Quantum Max Cut on a strip of 12 edge-sharing triangles, with weights

On 14 qubits, hᵢⱼ = (1 − SWAPᵢⱼ)/2 projects on a singlet. Bound the top eigenvalue λ of Σ w hᵢⱼ over the 25 edges:
w = 3 on 1–3, 2–3, 7–8, 12–13, 12–14
w = 2 on 1–2, 2–4, 3–4, 3–5, 5–6, 5–7, 8–10, 9–10, 10–12, 11–12, 11–13, 13–14
w = 1 on 4–5, 4–6, 6–7, 6–8, 7–9, 8–9, 9–11, 10–11

Bounds are rounded outwards (lower ones down, upper ones up). Percentages come from the printed bounds, and the share of λ that the matching achieves is rounded down.

Any state's score bounds λ from below. A maximum cut, {1,4,5,8,9,12,13} | {2,3,6,7,10,11,14}, misses 2–3, 4–5, 6–7, 8–9, 10–11, 12–13, and scores 37/2 as a product state. Singlets on the matching 1–3, 2–4, 5–6, 7–8, 9–10, 11–13, 12–14 leave 1/4 on the other edges, and score 17 + 30/4 = 24.5.

From above, a star of d edges has Σh ≤ (d+1)/2, so the positive parts of 2⟨h⟩ − 1 form a fractional matching. Its dual, yᵢ + yⱼ ≥ w with y = 2 on {3,6,7,12,13} and 1 on {1,2,4,8,9,10,14} (0 elsewhere), gives λ ≤ (47 + 17)/2 = 32.

Squares of Hermitian operators are nonnegative, and expand by h² = h and {hᵢⱼ, hᵢₖ} = (hᵢⱼ + hᵢₖ − hⱼₖ)/2. Images are under (1 14)(2 13)(3 12)(4 11)(5 10)(6 9)(7 8).
  (4 − 3h₁,₃ − h₃,₄ − 2h₃,₅)² = 16 − 10.5h₁,₃ − 4.5h₃,₄ − 8h₃,₅ − 1.5h₁,₄ − 3h₁,₅ − h₄,₅, weight 28, 2 images
  (6 − 4h₂,₄ − 2(h₃,₄ + h₄,₆) − h₄,₅)² = 36 − 22h₂,₄ − 13(h₃,₄ + h₄,₆) − 7h₄,₅ − 4(h₂,₃ + h₂,₆) − 2(h₂,₅ + h₃,₆) − (h₃,₅ + h₅,₆), weight 16, 2 images
  (9 − 4h₃,₅ − h₄,₅ − 6h₅,₆ − 3h₅,₇)² = 81 − 36h₃,₅ − 10.5h₄,₅ − 48h₅,₆ − 28.5h₅,₇ − 2h₃,₄ − 12h₃,₆ − 6h₃,₇ − 3h₄,₆ − 1.5h₄,₇ − 9h₆,₇, weight 3, 2 images
  (10 − 4(h₃,₅ + h₅,₇) − h₄,₅ − 7h₅,₆)² = 100 − 40(h₃,₅ + h₅,₇) − 11.5h₄,₅ − 59.5h₅,₆ − 2(h₃,₄ + h₄,₇) − 14(h₃,₆ + h₆,₇) − 8h₃,₇ − 3.5h₄,₆, weight 6, 2 images
  (8 − 3(h₅,₇ + h₇,₉) − h₆,₇ − 6h₇,₈)² = 64 − 24(h₅,₇ + h₇,₉) − 9(h₆,₇ + h₅,₈ + h₈,₉) − 39h₇,₈ − 1.5(h₅,₆ + h₆,₉) − 4.5h₅,₉ − 3h₆,₈, weight 11, 2 images
  (3 − 2(h₁,₂ + h₁,₃ + h₂,₃))² = 9 − 6(h₁,₂ + h₁,₃ + h₂,₃), weight 98, 2 images
  (3 − 2(h₂,₃ + h₂,₄ + h₃,₄))² = 9 − 6(h₂,₃ + h₂,₄ + h₃,₄), weight 39, 2 images
  (3 − 2(h₄,₅ + h₄,₆ + h₅,₆))² = 9 − 6(h₄,₅ + h₄,₆ + h₅,₆), weight 9, 2 images
The weighted sum is ≥ 0, with constant 2×28×16 + 2×16×36 + 2×3×81 + 2×6×100 + 2×11×64 + 2×98×9 + 2×39×9 + 2×9×9 = 7770. Dropping non-edges, each coefficient of −h should reach 294w:
  1–2, 13–14: 98×6 = 588
  1–3, 12–14: 28×10.5 + 98×6 = 882
  2–3, 12–13: 16×4 + 98×6 + 39×6 = 886
  2–4, 11–13: 16×22 + 39×6 = 586, short by 2 each
  3–4, 11–12: 28×4.5 + 16×13 + 3×2 + 6×2 + 39×6 = 586, short by 2 each
  3–5, 10–12: 28×8 + 16×1 + 3×36 + 6×40 = 588
  4–5, 10–11: 28×1 + 16×7 + 3×10.5 + 6×11.5 + 9×6 = 294.5
  4–6, 9–11: 16×13 + 3×3 + 6×3.5 + 9×6 = 292, short by 2 each
  5–6, 9–10: 16×1 + 3×48 + 6×59.5 + 11×1.5 + 9×6 = 587.5, short by 0.5 each
  5–7, 8–10: 3×28.5 + 6×40 + 11×24 = 589.5
  6–7, 8–9: 3×9 + 6×14 + 2×11×9 = 309
  6–8, 7–9: 11×3 + 11×24 = 297
  7–8: 2×11×39 = 858, short by 24
Since h ≤ 1, λ ≤ (7770 + 37)/294 < 26.5545.

Diagonalization certifies 25.6343 ≤ λ ≤ 25.6344. Measured from the lower end, the stars are 25% off and these squares 3.6%. At level k of a hierarchy, a semidefinite program finds the best sum of squares of degree-k polynomials in Paulis or swaps:
  Pauli level 1 (49 moments): λ ≤ 32.8606, 28% off
  swap level 1 (1582 moments, 1 s): λ ≤ 25.7494, 0.45% off
  Pauli level 2 (1582 moments, 3 s): λ ≤ 25.6532, 0.074% off

Uncertified ⟨h⟩ at swap level 1 (in brackets, the top eigenstate), for one edge of each symmetry class: 0.54 (0.54) on 1–2, 0.85 (0.86) on 1–3, 0.10 (0.08) on 2–3, 0.89 (0.91) on 2–4, 0.47 (0.49) on 3–4, 0.52 (0.49) on 3–5, 0.19 (0.19) on 4–5, 0.42 (0.37) on 4–6, 0.84 (0.88) on 5–6, 0.50 (0.48) on 5–7, 0.09 (0.08) on 6–7, 0.51 (0.47) on 6–8, 0.86 (0.89) on 7–8.

By the printed squares alone, the matching achieves 24.5/26.5545 ≥ 92.2% of λ.